# Completing a square for each off-diagonal term: one C–N π bond and two lone pairs of dimethylformamide with its C4–O bond stretched to 2.55 Å

Dimethylformamide (C₃H₇NO, SMILES CN(C)C=O, with its heavy atoms numbered from the left), with its C4–O bond stretched from 1.21 to 2.55 Å. Its heavy atoms lie in the xy plane. Bond lengths in Å: N–C4 1.34. We keep 6 electrons in 4 localized RHF/6-31G orbitals, and freeze the other 34. Filled in the mean field: 1 = πz(N–C4), 2 = p(O), 3 = pz(O). Empty: 4 = πz*(N–C4).

H = Σ h_pq E_pq + ½ Σ (pq|rs) (E_pq E_rs − δ_qr E_ps), where E_pq = a†_p↑ a_q↑ + a†_p↓ a_q↓. It is defined by these rounded integrals, in units of 10 millihartree, with h_pq = h_qp and (pq|rs) = (qp|rs) = (rs|pq). Any others are zero.
h11 = −169, h22 = −297, h33 = −297, h44 = −133, h14 = −2, h34 = −4
(11|11) = 56, (11|22) = 16, (11|33) = 16, (11|44) = 44, (22|22) = 79, (22|33) = 71, (22|44) = 19, (33|33) = 79, (33|44) = 19, (44|44) = 54
(14|14) = 11, (23|23) = 4
(11|14) = 10, (11|34) = −1, (22|14) = −2, (22|34) = 2, (33|14) = −2, (33|34) = 2, (44|14) = −5, (44|34) = −1

Proved bounds are rounded outwards, the gaps between them come from the printed numbers, and a number after “at most” is rounded up. Means, estimates and other approximate numbers below are rounded one at a time, so a list of them can miss its exact total in the last digit, and one that shows as zero may just be small. The bounds and gains that are used to compare choices come from unrounded coefficients, so a proof with rounded ones can differ from them. Choices that are combined are tuned again together, so their gains do not simply add.

The aim is to bound the lowest energy E with three up and three down electrons from below, by using the Cauchy–Schwarz inequality to trade every term that moves electrons for terms that only count them.

## A trial state

H is small enough to diagonalize numerically, so we use the ground state and its energy to choose a short trial state, allowing up to nine configurations and 30 determinants in all. For an upper bound, mix these configurations, where |↑22↓⟩ means a†_1↑ a†_2↑ a†_2↓ a†_3↑ a†_3↓ a†_4↓ acting on the vacuum, and so on:
φ1 = |2220⟩
φ2 = |0222⟩
φ3 = |↑22↓⟩ − |↓22↑⟩
The determinant |2220⟩ has the energy −2·169 − 2·297 − 2·297 + 56 + 79 + 79 + 4·16 + 4·16 + 4·71 − 2·4 = −908. By the Slater–Condon rules, the lower triangle of ⟨φi|H + 908|φj⟩ is
φ1: 0
φ2: 11, 94
φ3: 0, −30, 94
Take ψ = 50 φ1 − 6 φ2 − 2 φ3. Then ⟨ψ|H + 908|ψ⟩ = −3560 and ⟨ψ|ψ⟩ = 2544, so E ≤ −908 − 3560/2544 ≤ −909.39.

## The terms to pay for

Write a1 = a_1↑ and b1 = a_1↓, x1 = a1†a1 and y1 = b1†b1 for their occupations, x1′ = 1 − x1, and so on. Let D be the part of H that is diagonal in these occupations. The ground state can be taken even or odd under reversing all spins. Then a term and its mirror image have the same mean, so we add their coefficients, and we average over each determinant and its mirror image. Measured from −908, D has the values
|2220⟩ 0, |↑22↓⟩ 36, |22↑↓⟩ 49, |2↑2↓⟩ 49, |↑2↓2⟩ 92, |↑↓22⟩ 92, |0222⟩ 94, |2↑↓2⟩ 185, |2202⟩ 193, |2022⟩ 193

The amplitude of a single hop can depend on the other occupations. Wherever the hop can act, we can rewrite it by using x + x′ = 1 and the fixed numbers of electrons: the x′ add up to 1 and the y′ add up to 1. We choose the form whose pieces will be cheapest, which usually means factors that are rarely 1 in ψ:
a4†a1: −4 + 20 y1 − 4 x2 − 4 y2 − 4 x3 − 4 y3 − 10 y4 becomes −30 y1′ − 6 y2′ − 6 y3′
a4†a3: −8 − 2 x1 − 2 y1 + 4 x2 + 4 y2 + 4 y3 − 2 y4 becomes −6 y2′ − 6 y3′

The rest of H is then Σ t (X + X†), with these terms.

| term | X | t | 2t ⟨X⟩ in ψ |
| --- | --- | --- | --- |
| 1 | a1†b4†b1a4 | 11 | 0.03 |
| 2 | a2†b3†b2a3 | 4 | 0.00 |
| 3 | a3†b3†b2a2 | 4 | 0.00 |
| 4 | a4†b4†b1a1 | 11 | −2.59 |
| 5 | y1′a4†a1 | −30 | −0.28 |
| 6 | y2′a4†a1 | −6 | 0.00 |
| 7 | y3′a4†a1 | −6 | 0.00 |
| 8 | y2′a4†a3 | −6 | 0.00 |
| 9 | y3′a4†a3 | −6 | 0.00 |

## Choosing how to factor each term

If X = ±A†B, and α and β are positive with αβ ≥ t², then
α A†A + β B†B + t (X + X†) = (αA ± tB)†(αA ± tB)/α + (β − t²/α) B†B ≥ 0.
So the term can be traded for −α A†A − β B†B, which is diagonal. In a state where these two have the means p and q, the best ratio is α/β = q/p, and the trade costs 2|t| √(pq). We want the factoring with the smallest pq, among those with at most two fermion operators in each factor. To estimate p and q, use ψ, adding 0.001 to the probability of every determinant, without normalizing again, so that none is free.

Term 1, a1†b4†b1a4:
(b4a1)†(b1a4): ⟨x1y4⟩ ≈ 0.0106 and ⟨x4y1⟩ ≈ 0.0106, which costs about 0.23
−(b1†a1)†(b4†a4): ⟨x1y1′⟩ ≈ 0.0046 and ⟨x4y4′⟩ ≈ 0.0046, which costs about 0.10
(a4†a1)†(b4†b1): ⟨x1x4′⟩ ≈ 0.988 and ⟨y1y4′⟩ ≈ 0.988, which costs about 21.74
(b1†b4)†(a1†a4): ⟨y1′y4⟩ ≈ 0.0197 and ⟨x1′x4⟩ ≈ 0.0197, which costs about 0.43
−(a4†b4)†(a1†b1): ⟨x4′y4⟩ ≈ 0.0046 and ⟨x1′y1⟩ ≈ 0.0046, which costs about 0.10
(a4†b1†)†(a1†b4†): ⟨x4′y1′⟩ ≈ 0.0026 and ⟨x1′y4′⟩ ≈ 0.0026, which costs about 0.06
Take (a4†b1†)†(a1†b4†).

Term 4, a4†b4†b1a1:
(b4a4)†(b1a1): ⟨x4y4⟩ ≈ 0.02315 and ⟨x1y1⟩ ≈ 0.99170, which costs about 3.33
−(b1†a4)†(b4†a1): ⟨x4y1′⟩ ≈ 0.0172 and ⟨x1y4′⟩ ≈ 0.9857, which costs about 2.86
(a1†a4)†(b4†b1): ⟨x1′x4⟩ ≈ 0.0197 and ⟨y1y4′⟩ ≈ 0.9883, which costs about 3.07
(b1†b4)†(a4†a1): ⟨y1′y4⟩ ≈ 0.0197 and ⟨x1x4′⟩ ≈ 0.9883, which costs about 3.07
−(a1†b4)†(a4†b1): ⟨x1′y4⟩ ≈ 0.0172 and ⟨x4′y1⟩ ≈ 0.9857, which costs about 2.86
(a1†b1†)†(a4†b4†): ⟨x1′y1′⟩ ≈ 0.0152 and ⟨x4′y4′⟩ ≈ 0.9837, which costs about 2.69
Take (a1†b1†)†(a4†b4†).

Term 5, y1′a4†a1:
(b1†a4)†(b1†a1): ⟨x4y1′⟩ ≈ 0.0172 and ⟨x1y1′⟩ ≈ 0.0046, which costs about 0.53
−(a1†b1†)†(a4†b1†): ⟨x1′y1′⟩ ≈ 0.01515 and ⟨x4′y1′⟩ ≈ 0.00257, which costs about 0.37
(y1′)†(a4†a1): ⟨y1′⟩ ≈ 0.01972 and ⟨x1x4′⟩ ≈ 0.98828, which costs about 8.38
(a1†a4)†(y1′): ⟨x1′x4⟩ ≈ 0.0197 and ⟨y1′⟩ ≈ 0.0197, which costs about 1.18
Take −(a1†b1†)†(a4†b1†).

Term 6, y2′a4†a1:
(b2†a4)†(b2†a1): ⟨x4y2′⟩ ≈ 0.003 and ⟨x1y2′⟩ ≈ 0.003, which costs about 0.04
−(a1†b2†)†(a4†b2†): ⟨x1′y2′⟩ ≈ 0.001 and ⟨x4′y2′⟩ ≈ 0.001, which costs about 0.01
(y2′)†(a4†a1): ⟨y2′⟩ ≈ 0.004 and ⟨x1x4′⟩ ≈ 0.988, which costs about 0.75
(a1†a4)†(y2′): ⟨x1′x4⟩ ≈ 0.020 and ⟨y2′⟩ ≈ 0.004, which costs about 0.11
Take −(a1†b2†)†(a4†b2†).

## Balancing the squares

Factor the other terms by the same rule. The bound will be the lowest value of what is left of D, so no determinant may be lowered too far. Each proof is tuned with a small margin for rounding and a slight preference for small α and β, which can lower its bound a little. With the ratios that suit ψ, |↑22↓⟩ would be left at about −11.4. Shifting the ratios numerically, to make the lowest value as high as possible, gives these.

| term | t | X | α A†A | β B†B | slack in ψ |
| --- | --- | --- | --- | --- | --- |
| 1 | 11 | (a4†b1†)†(a1†b4†) | 11 x4′y1′ | 11 x1′y4′ | 0.07 |
| 2 | 4 | (a3†b2†)†(a2†b3†) | 4 x3′y2′ | 4 x2′y3′ | 0.00 |
| 3 | 4 | (a2†b2†)†(a3†b3†) | 4 x2′y2′ | 4 x3′y3′ | 0.00 |
| 4 | 11 | (a1†b1†)†(a4†b4†) | 78.2 x1′y1′ | 1.55 x4′y4′ | 0.04 |
| 5 | −30 | −(a1†b1†)†(a4†b1†) | 17.05 x1′y1′ | 52.8 x4′y1′ | 0.04 |
| 6 | −6 | −(a1†b2†)†(a4†b2†) | 6 x1′y2′ | 6 x4′y2′ | 0.00 |
| 7 | −6 | −(a1†b3†)†(a4†b3†) | 6 x1′y3′ | 6 x4′y3′ | 0.00 |
| 8 | −6 | −(a3†b2†)†(a4†b2†) | 6 x3′y2′ | 6 x4′y2′ | 0.00 |
| 9 | −6 | −(a3†b3†)†(a4†b3†) | 6 x3′y3′ | 6 x4′y3′ | 0.00 |

What is left of D is
|2220⟩ −1.55, |↑22↓⟩ −1.4, |22↑↓⟩ 43, |2↑2↓⟩ 43, |↑2↓2⟩ 89, |↑↓22⟩ 89, |0222⟩ −1.25, |2↑↓2⟩ 178, |2202⟩ 183, |2022⟩ 189
Its lowest value gives E ≥ −908 − 1.55 = −909.55. That is at most 0.16 below the upper bound. The slacks in the table account for 0.15, and determinants that are left above the lowest for 0.00. Rounding accounts for the remaining 0.01.

## Looking for better squares

No ratios can do much better with these squares, because they can't rule out a mixture of determinants with about these probabilities, each including its mirror image, in which the terms lower the energy by as much as the squares allow:
|2220⟩ 0.969, |↑22↓⟩ 0.012, |0222⟩ 0.019
These are rounded, and any under 0.000001 are left out, so they may not add up to exactly 1.

A new square can help only if it rules that mixture out.
- Another factoring can help only if its pq is smaller for the mixture.
- Putting 1 = a†a + aa† between A† and B, for any spin orbital, gives factors with one more fermion operator, which lower fewer determinants.
- A square of two products lets its term lower the energy, whatever its sign in ψ. If the term doesn't really lower the energy, add a third product that cancels the other two on ψ. Its cross terms change other terms' coefficients.

For each term, we scan all the other factorings, and all the ways to insert 1 just once in its present factoring, to find which cost least for the mixture. We also scan the terms' factors for a third product that cancels well. The candidates are the most promising few of each kind, judged by their costs and by the terms' signs in ψ.

With the best unrounded ratios, the squares so far give about −909.54. Here are the candidates that the scan picks, with costs from the unrounded probabilities, and each with the rise from that when all the ratios are balanced again (computed, not proved).
1. Factor some of term 1 as (b4a1)†(b1a4). Its cost for the mixture goes from 0.13 to 0.13. Rise: 0.00.
2. Square a4†b1† + a1†b4† + 0.67 a1†b1† for term 1. That term's full cost for the mixture is 0.13, and it contributes 0.03 in ψ. Rise: 0.13.
3. Factor some of term 2 as −(b2†a2)†(b3†a3). Its cost for the mixture goes from 0.00 to 0.00. Rise: 0.00.
4. Square a1†b1† + a4†b1† + 2 a1†b4† for term 5. That term's full cost for the mixture is 0.64, and it contributes −0.28 in ψ. Rise: 0.13.
We add them in turn, largest rise first, and keep up to four that each gain more than 0.03 plus 6% of the gap to the upper bound, both alone and on top of those already kept. If together they close less than 15% of that gap, we keep none.
Take candidate 2, for a bound of about −909.41.

We scan again, and try three candidates, but none raises the bound by as much as 0.01 (computed, not proved).

## The improved proof

With |A|² = A†A, subtract
14.6|a4†b1† + a1†b4† + 0.67 a1†b1†|², which takes 14.6 x4′y1′ + 14.6 x1′y4′ + 6.55394 x1′y1′ from D
That leaves t = −3.6 for term 1 and t = −10.436 for term 5.

| term | t | X | α A†A | β B†B | slack in ψ |
| --- | --- | --- | --- | --- | --- |
| 1 | −3.6 | (a4†b1†)†(a1†b4†) | 3.6 x4′y1′ | 3.6 x1′y4′ | 0.00 |
| 2 | 4 | (a3†b2†)†(a2†b3†) | 4 x3′y2′ | 4 x2′y3′ | 0.00 |
| 3 | 4 | (a2†b2†)†(a3†b3†) | 4 x2′y2′ | 4 x3′y3′ | 0.00 |
| 4 | 11 | (a1†b1†)†(a4†b4†) | 85.7 x1′y1′ | 1.42 x4′y4′ | 0.01 |
| 5 | −10.436 | −(a1†b1†)†(a4†b1†) | 2.86 x1′y1′ | 38.2 x4′y1′ | 0.00 |
| 6 | −6 | −(a1†b2†)†(a4†b2†) | 6 x1′y2′ | 6 x4′y2′ | 0.00 |
| 7 | −6 | −(a1†b3†)†(a4†b3†) | 6 x1′y3′ | 6 x4′y3′ | 0.00 |
| 8 | −6 | −(a3†b2†)†(a4†b2†) | 6 x3′y2′ | 6 x4′y2′ | 0.00 |
| 9 | −6 | −(a3†b3†)†(a4†b3†) | 6 x3′y3′ | 6 x4′y3′ | 0.00 |

What is left of D is
|2220⟩ −1.42, |↑22↓⟩ −1.3, |22↑↓⟩ 43, |2↑2↓⟩ 43, |↑2↓2⟩ 89, |↑↓22⟩ 89, |0222⟩ −1.11394, |2↑↓2⟩ 178, |2202⟩ 183, |2022⟩ 189
Its lowest value gives E ≥ −908 − 1.42 = −909.42. That is at most 0.03 below the upper bound. The slacks in the table account for 0.01, the squares of three products for 0.00, and determinants that are left above the lowest for 0.00. Rounding accounts for the remaining 0.02.

## Result

So −909.42 ≤ E ≤ −909.39 is proved for this Hamiltonian. The window is 0.03 wide (about 0.30 millihartree), against the 1.39 by which the upper bound lies below the lowest determinant. Diagonalizing in floating point gives E ≈ −909.41, which isn't part of the proof.

# The same method for 6 electrons in 4 orbitals of the molecule NCOC=O with its C4–O5 bond stretched to 1.60 Å

The molecule C₂H₅NO₂ (SMILES NCOC=O, with its heavy atoms numbered from the left), with its C4–O5 bond stretched from 1.20 to 1.60 Å. Bond lengths in Å: O3–C4 1.32. We keep 6 electrons in 4 localized RHF/6-31G* orbitals, and freeze the other 34. Filled in the mean field: 1 = s(O5), 2 = p(O5), 3 = π(C4–O5). Empty: 4 = π*(O3–C4–O5). Only the repulsion integrals that round to at least 20 millihartree in size are kept, and the mean field of the others is included in h.

H = Σ h_pq E_pq + ½ Σ (pq|rs) (E_pq E_rs − δ_qr E_ps), where E_pq = a†_p↑ a_q↑ + a†_p↓ a_q↓. It is defined by these rounded integrals, in units of 10 millihartree, with h_pq = h_qp and (pq|rs) = (qp|rs) = (rs|pq). Any others are zero.
h11 = −437, h22 = −370, h33 = −351, h44 = −188, h34 = −66
(11|11) = 82, (11|22) = 73, (11|33) = 67, (11|44) = 34, (22|22) = 74, (22|33) = 62, (22|44) = 34, (33|33) = 65, (33|44) = 37, (44|44) = 53
(12|12) = 14, (13|13) = 12, (14|14) = 2, (23|23) = 3, (34|34) = 8
(11|34) = 16, (22|34) = 13, (33|34) = 13, (44|34) = −5
(13|14) = 5

The aim is to bound the lowest energy E with three up and three down electrons from below, by using the Cauchy–Schwarz inequality to trade every term that moves electrons for terms that only count them.

## A trial state

H is small enough to diagonalize numerically, so we use the ground state and its energy to choose a short trial state, allowing up to nine configurations and 30 determinants in all. For an upper bound, mix these configurations, where |22↑↓⟩ means a†_1↑ a†_1↓ a†_2↑ a†_2↓ a†_3↑ a†_4↓ acting on the vacuum, and so on:
φ1 = |2220⟩
φ2 = |2202⟩
φ3 = |22↑↓⟩ − |22↓↑⟩
The determinant |2220⟩ has the energy −2·437 − 2·370 − 2·351 + 82 + 74 + 65 + 4·73 + 4·67 + 4·62 − 2·14 − 2·12 − 2·3 = −1345. By the Slater–Condon rules, the lower triangle of ⟨φi|H + 1345|φj⟩ is
φ1: 0
φ2: 8, 96
φ3: 0, −36, 68
Take ψ = 20 φ1 − 2 φ2 − φ3. Then ⟨ψ|H + 1345|ψ⟩ = −332 and ⟨ψ|ψ⟩ = 406, so E ≤ −1345 − 332/406 ≤ −1345.81.

## The terms to pay for

The ground state can be taken even or odd under reversing all spins. Then a term and its mirror image have the same mean, so we add their coefficients, and we average over each determinant and its mirror image. Measured from −1345, D has the values
|2220⟩ 0, |2↑2↓⟩ 21, |22↑↓⟩ 26, |↑22↓⟩ 81, |2↑↓2⟩ 91, |2202⟩ 96, |2022⟩ 101, |↑2↓2⟩ 156, |↑↓22⟩ 160, |0222⟩ 229

The amplitude of a single hop can depend on the other occupations. Wherever the hop can act, we can rewrite it by using x + x′ = 1 and the fixed numbers of electrons: the x′ add up to 1 and the y′ add up to 1. We choose the form whose pieces will be cheapest, which usually means factors that are rarely 1 in ψ:
a4†a3: −132 + 22 x1 + 32 y1 + 26 x2 + 26 y2 + 26 y3 − 10 y4 becomes −42 y1′ − 36 y2′ − 36 y3′

The rest of H is then Σ t (X + X†), with these terms.

| term | X | t | 2t ⟨X⟩ in ψ |
| --- | --- | --- | --- |
| 1 | a1†b2†b1a2 | 14 | 0.00 |
| 2 | a1†b3†b1a3 | 12 | 0.00 |
| 3 | a1†b4†b1a3 | 10 | 0.00 |
| 4 | a1†b4†b1a4 | 2 | 0.00 |
| 5 | a2†b2†b1a1 | 14 | 0.00 |
| 6 | a2†b3†b2a3 | 3 | 0.00 |
| 7 | a3†b3†b1a1 | 12 | 0.00 |
| 8 | a3†b4†b1a1 | 10 | 0.00 |
| 9 | a3†b3†b2a2 | 3 | 0.00 |
| 10 | a3†b4†b3a4 | 8 | 0.04 |
| 11 | a4†b4†b1a1 | 2 | 0.00 |
| 12 | a4†b4†b3a3 | 8 | −1.58 |
| 13 | y1′a4†a3 | −42 | 0.00 |
| 14 | y2′a4†a3 | −36 | 0.00 |
| 15 | y3′a4†a3 | −36 | −0.35 |

## Choosing how to factor each term

Term 8, a3†b4†b1a1:
(b4a3)†(b1a1): ⟨x3y4⟩ ≈ 0.0115 and ⟨x1y1⟩ ≈ 1.0090, which costs about 2.15
−(b1†a3)†(b4†a1): ⟨x3y1′⟩ ≈ 0.003 and ⟨x1y4′⟩ ≈ 0.991, which costs about 1.09
(a1†a3)†(b4†b1): ⟨x1′x3⟩ ≈ 0.004 and ⟨y1y4′⟩ ≈ 0.992, which costs about 1.26
(b1†b4)†(a3†a1): ⟨y1′y4⟩ ≈ 0.004 and ⟨x1x3′⟩ ≈ 0.016, which costs about 0.16
−(a1†b4)†(a3†b1): ⟨x1′y4⟩ ≈ 0.0030 and ⟨x3′y1⟩ ≈ 0.0153, which costs about 0.14
(a1†b1†)†(a3†b4†): ⟨x1′y1′⟩ ≈ 0.0010 and ⟨x3′y4′⟩ ≈ 0.0035, which costs about 0.04
Take (a1†b1†)†(a3†b4†).

Term 12, a4†b4†b3a3:
(b4a4)†(b3a3): ⟨x4y4⟩ ≈ 0.0189 and ⟨x3y3⟩ ≈ 0.9942, which costs about 2.19
−(b3†a4)†(b4†a3): ⟨x4y3′⟩ ≈ 0.01285 and ⟨x3y4′⟩ ≈ 0.98822, which costs about 1.80
(a3†a4)†(b4†b3): ⟨x3′x4⟩ ≈ 0.01632 and ⟨y3y4′⟩ ≈ 0.99168, which costs about 2.04
(b3†b4)†(a4†a3): ⟨y3′y4⟩ ≈ 0.01632 and ⟨x3x4′⟩ ≈ 0.99168, which costs about 2.04
−(a3†b4)†(a4†b3): ⟨x3′y4⟩ ≈ 0.01285 and ⟨x4′y3⟩ ≈ 0.98822, which costs about 1.80
(a3†b3†)†(a4†b4†): ⟨x3′y3′⟩ ≈ 0.0109 and ⟨x4′y4′⟩ ≈ 0.9862, which costs about 1.66
Take (a3†b3†)†(a4†b4†).

Term 13, y1′a4†a3:
(b1†a4)†(b1†a3): ⟨x4y1′⟩ ≈ 0.003 and ⟨x3y1′⟩ ≈ 0.003, which costs about 0.25
−(a3†b1†)†(a4†b1†): ⟨x3′y1′⟩ ≈ 0.001 and ⟨x4′y1′⟩ ≈ 0.001, which costs about 0.08
(y1′)†(a4†a3): ⟨y1′⟩ ≈ 0.004 and ⟨x3x4′⟩ ≈ 0.992, which costs about 5.29
(a3†a4)†(y1′): ⟨x3′x4⟩ ≈ 0.0163 and ⟨y1′⟩ ≈ 0.0040, which costs about 0.68
Take −(a3†b1†)†(a4†b1†).

Term 15, y3′a4†a3:
(b3†a4)†(b3†a3): ⟨x4y3′⟩ ≈ 0.01285 and ⟨x3y3′⟩ ≈ 0.00546, which costs about 0.60
−(a3†b3†)†(a4†b3†): ⟨x3′y3′⟩ ≈ 0.0109 and ⟨x4′y3′⟩ ≈ 0.0035, which costs about 0.44
(y3′)†(a4†a3): ⟨y3′⟩ ≈ 0.01632 and ⟨x3x4′⟩ ≈ 0.99168, which costs about 9.16
(a3†a4)†(y3′): ⟨x3′x4⟩ ≈ 0.0163 and ⟨y3′⟩ ≈ 0.0163, which costs about 1.17
Take −(a3†b3†)†(a4†b3†).

## Balancing the squares

Factor the other terms by the same rule. With the ratios that suit ψ, |22↑↓⟩ would be left at about −16.6. Shifting the ratios numerically, to make the lowest value as high as possible, gives these.

| term | t | X | α A†A | β B†B | slack in ψ |
| --- | --- | --- | --- | --- | --- |
| 1 | 14 | (a2†b1†)†(a1†b2†) | 14 x2′y1′ | 14 x1′y2′ | 0.00 |
| 2 | 12 | (a3†b1†)†(a1†b3†) | 12 x3′y1′ | 12 x1′y3′ | 0.00 |
| 3 | 10 | (a3†b1†)†(a1†b4†) | 10 x3′y1′ | 10 x1′y4′ | 0.00 |
| 4 | 2 | (a4†b1†)†(a1†b4†) | 2 x4′y1′ | 2 x1′y4′ | 0.00 |
| 5 | 14 | (a1†b1†)†(a2†b2†) | 6.47 x1′y1′ | 30.3 x2′y2′ | 0.00 |
| 6 | 3 | (a3†b2†)†(a2†b3†) | 3 x3′y2′ | 3 x2′y3′ | 0.00 |
| 7 | 12 | (a1†b1†)†(a3†b3†) | 73 x1′y1′ | 1.98 x3′y3′ | 0.02 |
| 8 | 10 | (a1†b1†)†(a3†b4†) | 60.1 x1′y1′ | 1.67 x3′y4′ | 0.00 |
| 9 | 3 | (a2†b2†)†(a3†b3†) | 39 x2′y2′ | 0.24 x3′y3′ | 0.00 |
| 10 | 8 | (a4†b3†)†(a3†b4†) | 8 x4′y3′ | 8 x3′y4′ | 0.08 |
| 11 | 2 | (a1†b1†)†(a4†b4†) | 89 x1′y1′ | 0.05 x4′y4′ | 0.05 |
| 12 | 8 | (a3†b3†)†(a4†b4†) | 59 x3′y3′ | 1.09 x4′y4′ | 0.08 |
| 13 | −42 | −(a3†b1†)†(a4†b1†) | 42 x3′y1′ | 42 x4′y1′ | 0.00 |
| 14 | −36 | −(a3†b2†)†(a4†b2†) | 36 x3′y2′ | 36 x4′y2′ | 0.00 |
| 15 | −36 | −(a3†b3†)†(a4†b3†) | 35.61 x3′y3′ | 36.4 x4′y3′ | 0.09 |

What is left of D is
|2220⟩ −1.14, |2↑2↓⟩ 3, |22↑↓⟩ −1.035, |↑22↓⟩ 53, |2↑↓2⟩ 70, |2202⟩ −0.83, |2022⟩ 31.7, |↑2↓2⟩ 118, |↑↓22⟩ 146, |0222⟩ 0.43
Its lowest value gives E ≥ −1345 − 1.14 = −1346.14. That is at most 0.33 below the upper bound. The slacks in the table account for 0.32, and determinants that are left above the lowest for 0.00. Rounding accounts for the remaining 0.01.

## Looking for better squares

No ratios can do much better with these squares, because they can't rule out a mixture of determinants with about these probabilities, each including its mirror image, in which the terms lower the energy by as much as the squares allow:
|2220⟩ 0.949, |22↑↓⟩ 0.033, |2202⟩ 0.017, |2022⟩ 0.000046, |0222⟩ 0.00045
These are rounded, and any under 0.000001 are left out, so they may not add up to exactly 1.

With the best unrounded ratios, the squares so far give about −1346.12. Here are the candidates that the scan picks, with costs from the unrounded probabilities, and each with the rise from that when all the ratios are balanced again (computed, not proved).
1. Factor some of term 1 as −(b1†a1)†(b2†a2). Its cost for the mixture goes from 0.00 to 0.00. Rise: 0.00.
2. Factor some of term 2 as −(b1†a1)†(b3†a3). Its cost for the mixture goes from 0.00 to 0.00. Rise: 0.00.
3. Square a1†b1† + a3†b3† + 2 a3†b4† for term 7. That term's full cost for the mixture is 0.07, and it contributes 0.00 in ψ. Rise: 0.00.
4. Square a4†b3† + a3†b4† + a3†b3† for term 10. That term's full cost for the mixture is 0.27, and it contributes 0.04 in ψ. Rise: 0.24.
5. Square a3†b3† + a4†b3† + a3†b4† for term 15. That term's full cost for the mixture is 1.21, and it contributes −0.35 in ψ. Rise: 0.24.
Take candidate 4, for a bound of about −1345.88.

We scan again, and try five candidates, but none adds enough to keep. The best would raise the bound by about 0.03 (computed, not proved).

## The improved proof

With |A|² = A†A, subtract
8.7|a4†b3† + a3†b4† + a3†b3†|², which takes 8.7 x4′y3′ + 8.7 x3′y4′ + 8.7 x3′y3′ from D
That leaves t = −0.7 for term 10 and t = −18.6 for term 15.

| term | t | X | α A†A | β B†B | slack in ψ |
| --- | --- | --- | --- | --- | --- |
| 1 | 14 | (a2†b1†)†(a1†b2†) | 14 x2′y1′ | 14 x1′y2′ | 0.00 |
| 2 | 12 | (a3†b1†)†(a1†b3†) | 12 x3′y1′ | 12 x1′y3′ | 0.00 |
| 3 | 10 | (a3†b1†)†(a1†b4†) | 10 x3′y1′ | 10 x1′y4′ | 0.00 |
| 4 | 2 | (a4†b1†)†(a1†b4†) | 2 x4′y1′ | 2 x1′y4′ | 0.00 |
| 5 | 14 | (a1†b1†)†(a2†b2†) | 8.04 x1′y1′ | 24.4 x2′y2′ | 0.00 |
| 6 | 3 | (a3†b2†)†(a2†b3†) | 3 x3′y2′ | 3 x2′y3′ | 0.00 |
| 7 | 12 | (a1†b1†)†(a3†b3†) | 72.6 x1′y1′ | 1.99 x3′y3′ | 0.02 |
| 8 | 10 | (a1†b1†)†(a3†b4†) | 35.2 x1′y1′ | 2.85 x3′y4′ | 0.01 |
| 9 | 3 | (a2†b2†)†(a3†b3†) | 31 x2′y2′ | 0.3 x3′y3′ | 0.00 |
| 10 | −0.7 | (a4†b3†)†(a3†b4†) | 0.7 x4′y3′ | 0.7 x3′y4′ | 0.00 |
| 11 | 2 | (a1†b1†)†(a4†b4†) | 113 x1′y1′ | 0.04 x4′y4′ | 0.04 |
| 12 | 8 | (a3†b3†)†(a4†b4†) | 74.8 x3′y3′ | 0.86 x4′y4′ | 0.01 |
| 13 | −42 | −(a3†b1†)†(a4†b1†) | 42 x3′y1′ | 42 x4′y1′ | 0.00 |
| 14 | −36 | −(a3†b2†)†(a4†b2†) | 36 x3′y2′ | 36 x4′y2′ | 0.00 |
| 15 | −18.6 | −(a3†b3†)†(a4†b3†) | 10.85 x3′y3′ | 31.9 x4′y3′ | 0.00 |

What is left of D is
|2220⟩ −0.9, |2↑2↓⟩ 3, |22↑↓⟩ −0.775, |↑22↓⟩ 53, |2↑↓2⟩ 70, |2202⟩ −0.64, |2022⟩ 45.6, |↑2↓2⟩ 118, |↑↓22⟩ 146, |0222⟩ 0.16
Its lowest value gives E ≥ −1345 − 0.9 = −1345.9. That is at most 0.09 below the upper bound. The slacks in the table account for 0.08, the squares of three products for 0.00, and determinants that are left above the lowest for 0.00. Rounding accounts for the remaining 0.01.

## Result

So −1345.90 ≤ E ≤ −1345.81 is proved for this Hamiltonian. The window is 0.09 wide (about 0.90 millihartree), against the 0.81 by which the upper bound lies below the lowest determinant. Diagonalizing in floating point gives E ≈ −1345.83, which isn't part of the proof.